Exactly solvable pieces for the spin-3/2 Heisenberg model on the rectangular lattice, J = (1, 2/3)

Spins 3/2 sit on the infinite rectangular lattice (a square lattice of coupled chains). Its 2D cell has one site (A), and A(1,0) is A shifted by (1,0) cells. Each cell's two bonds form two symmetry classes:
class 1, J₁ = 1: A–A(1,0) (making chains)
class 2, J₂ = 2/3: A–A(0,1) (making chains)
H = Σ J Sᵢ·Sⱼ counts each bond once, with ħ = 1. Bound the ground-state energy per site, e.

Decimal bounds are rounded outwards (lower ones down, upper ones up). Gaps and percentages come from the printed numbers.

Let cₖ be the mean of ⟨S·S⟩ over class k. The classes have 1 and 1 bonds per site, so e = c₁ + (2/3)c₂. An operator inequality on a small piece, averaged over its symmetry copies, constrains c₁ and c₂ in any state. Minimizing e under such constraints gives a lower bound. A piece's sites are numbered as listed, and a sum of spins shares its letter with its quantum number.

Single bonds allow −15/4 ≤ c₁, c₂ ≤ 9/4, so e ≥ −25/4, with the optimum c = (−15/4, −15/4).

Stars.
(a) On the three-arm star {A, A(1,0), A(−1,0), A(0,1)}, K = S₂+S₃+S₄ and T = S₁+K give S₁·K = (1/2)T(T+1) − (1/2)K(K+1) − 15/8, with minimum −33/4 at (K, T) = (9/2, 3) (next −27/4 at (7/2, 2), then −21/4 at (5/2, 1)). Its bonds 1–2, 1–3 (class 1) and 1–4 (class 2) give 2c₁ + c₂ ≥ −33/4, which the last optimum's −45/4 violates.
(b) On the four-arm star {A, A(1,0), A(−1,0), A(0,1), A(0,−1)}, K = S₂+S₃+S₄+S₅ and T = S₁+K give S₁·K = (1/2)T(T+1) − (1/2)K(K+1) − 15/8, with minimum −21/2 at (K, T) = (6, 9/2) (next −9 at (5, 7/2), then −15/2 at (4, 5/2)). Its bonds 1–2, 1–3 (class 1) and 1–4, 1–5 (class 2) give 2c₁ + 2c₂ ≥ −21/2, which the last optimum's −15 violates.
By (a) and (b), e = (1/3)(2c₁ + c₂) + (1/6)(2c₁ + 2c₂) ≥ −11/4 − 7/4 = −9/2, now at c = (−3, −9/4).

Complete multipartite pieces.
(c) On the square {A, A(1,1), A(1,0), A(0,1)} (opposite corners first), K = S₁+S₂, L = S₃+S₄ and T = K+L give K·L = (1/2)T(T+1) − (1/2)L(L+1) − (1/2)K(K+1), with minimum −12 at (K, L, T) = (3, 3, 0) (next −11 at (3, 3, 1)). Its bonds 1–3, 2–4 (class 1) and 1–4, 2–3 (class 2) give 2c₁ + 2c₂ ≥ −12, which the last optimum's −21/2 satisfies.
They gain nothing, as c = (−3, −9/4) still satisfies the one inequality kept for these pieces.

Trial states give upper bounds.
Put A up, reversing with each step along the first or second axis. Then 1 of 1 and 1 of 1 bonds are antiparallel, so c = (−9/4, −9/4) and e ≤ −15/4 = −3.75.
On each antiparallel bond, with i up and j down, now apply exp(−2iθ SˣᵢSʸⱼ), and write s = sin θ, u = cos θ. These gates commute, and a partner of spin S shortens a site's mean spin by u^(2S). Summing 2S over a site's partners gives m = 12. With g = uᵐ⁻¹, a gated bond's ⟨S·S⟩ is multiplied by gᵢgⱼ + s(gᵢ + gⱼ):
  c₁ = −(9/4)u²² − (9/2)su¹¹
  c₂ = −(9/4)u²² − (9/2)su¹¹
At s = 0.09, c ≈ (−2.4447, −2.4447) and e ≤ −4.0745.

Each row keeps the pieces above it, except in the last column. Gaps run from the exact fractions above to the −4.0745 of the gated state, relative to its magnitude.
pieces added | inequalities kept for these pieces (the strongest for each left side) | e ≥ | gap | e ≥ from these and single bonds
single bonds | 4 | −6.2500 | 53% | −6.2500
stars | 5 | −4.5000 | 10% | −4.5000
complete multipartite pieces | 1 | −4.5000 | 10% | −5.2500
The last column also rests on:
  for complete multipartite pieces, e = (1/3)c₁ + (1/3)(2c₁ + 2c₂) ≥ −5/4 − 4 = −21/4
Of the inequalities kept in all rows together, three aren't printed above, as no bound in the table needs them.

So −4.5000 ≤ e ≤ −4.0745. The gated state leaves slack 0.9159 in (a) and 0.7212 in (b). Multiplied by 1/3 and 1/6, that is 72% and 28% of the gap of 0.4255. With e ≤ −4.0745, the inequalities above force c₁ ≤ −1.723; −3.527 ≤ c₂ ≤ −0.486.

Varying J₂ alone also uses:
  2c₁ ≥ −6, from equal weights on the two-arm star {A, A(1,0), A(−1,0)}
  c₁ + 2c₂ ≥ −33/4, from equal weights on the three-arm star {A, A(1,0), A(0,1), A(0,−1)}
The bound is then a broken line:
J₂ | optimal c | e ≥
0 to 1 | (−3, −9/4) | −3 − (9/4)J₂
1 to 2 | (−9/4, −3) | −9/4 − 3J₂